The hyperfine ground state of a trapped electron with 32 nuclei

A spin 1/2, S₁, has H = Σ A S₁·I (model values, MHz) with 6 × ³⁹K (I = 3/2, A = 60), 6 × ¹⁹F (I = 1/2, A = 40), 8 × ³⁹K (I = 3/2, A = 10) and 12 × ²³Na (I = 3/2, A = 2). Bound the lowest energy E₀.

Bounds are rounded outwards (lower ones down, upper ones up), term by term in the sums for δ. Errors come from the printed bounds.

E₀ is at least the sum of the minima of H's parts, and for spins a ≤ b a dot product lies between −a(b+1) and ab. Nucleus by nucleus, E₀ ≥ −6×60×(1/2)×(3/2 + 1) − 6×40×(1/2)×(1/2 + 1) − 8×10×(1/2)×(3/2 + 1) − 12×2×(1/2)×(3/2 + 1) = −760.

Call the groups' total spins S₂ to S₅. A star of bonds has no sign problem, so by Perron–Frobenius the ground state has each at its largest size, K = 6×3/2 = 9 for S₂, 6×1/2 = 3 for S₃, 8×3/2 = 12 for S₄ and 12×3/2 = 18 for S₅. Lieb–Mattis gives its total spin, S = |9 + 3 + 12 + 18 − 1/2| = 83/2. The collinear state gives E₀ ≤ −(1/2)×(60×9 + 40×3 + 10×12 + 2×18) = −408, and group by group E₀ ≥ −60×(1/2)×(9 + 1) − 40×(1/2)×(3 + 1) − 10×(1/2)×(12 + 1) − 2×(1/2)×(18 + 1) = −464.

Slice the couplings into nested layers, each with one coupling to a sum of spins S(…):
  20 S₁·S₂ ≥ −20×(1/2)×(9 + 1) = −100
  30 S₁·S(2,3) ≥ −30×(1/2)×(12 + 1) = −195
  8 S₁·S(2,3,4) ≥ −8×(1/2)×(24 + 1) = −100
  2 S₁·S(2,3,4,5) ≥ −2×(1/2)×(42 + 1) = −43
So E₀ ≥ −438.

For spin 1/2 and A > 0 the ground state has every group up and the central spin down, mixed with single flip-flops. Its energy is −ΣAK/2 − δ, where the secular equation reads δ = Σ A²K/(2ΣAK + 2δ − A). Here 2ΣAK = 1632 and A²K = 60²×9 = 32400, 40²×3 = 4800, 10²×12 = 1200, 2²×18 = 72. The right side falls with δ, so upper and lower bounds alternate, starting from half the largest A:
  δ ≤ 30 gives δ ≥ 32400/1632 + 4800/1652 + 1200/1682 + 72/1690 ≥ 19.85 + 2.9 + 0.71 + 0.04 = 23.5
  δ ≥ 23.5 gives δ ≤ 32400/1619 + 4800/1639 + 1200/1669 + 72/1677 ≤ 20.02 + 2.93 + 0.72 + 0.05 = 23.72
So E₀ ≥ −(1632/4 + 23.72) = −431.72, and E₀ ≤ −431.5.

From above, couple spins of sizes a and b to c (a ⊗ b → c), step by step. In a coupled state Sᵢ acts as gᵢS(X) (projection theorem), with g = 1 at first. Joining X to Y adds the energy G times the product S(X)·S(Y), where G = Σ A gᵢgⱼ over the bonds between them:
  Align S(2,3) to 12: g = 1/4 for spin 3 and 3/4 for spin 9.
  Align S(4,5) to 30: g = 2/5 for spin 12 and 3/5 for spin 18.
  S₁ with S(2,3), 1/2 ⊗ 12 → 23/2: product (143.75 − 0.75 − 156)/2 = −6.5, G = 60×(3/4) + 40×(1/4) = 55, energy −357.5; g scales by (0.75 − 6.5)/143.75 = −1/25 and 26/25.
  S(1,2,3) with S(4,5), 23/2 ⊗ 30 → 83/2: product (1763.75 − 143.75 − 930)/2 = 345, G = 10×(−1/25)×(2/5) + 2×(−1/25)×(3/5) = −0.208, energy −71.76.
So E₀ ≤ −357.5 − 71.76 = −429.26, with S = 83/2.

Diagonalizing 5 states certifies −431.698 ≤ E₀ ≤ −431.697 MHz. Measured from the upper end, and relative to the 23.697 that it gains below the collinear state, the errors are 1385% for nuclei, 136% for groups, 27% for layers, 0.097% for δ's lower bound on E₀ and 10% for the coupled state. At total Sᶻ = 83/2, ⟨Sᶻ⟩ ≈ −0.472 for S₁, 8.976 for S₂, 2.997 for S₃, 11.999 for S₄ and 18.000 for S₅.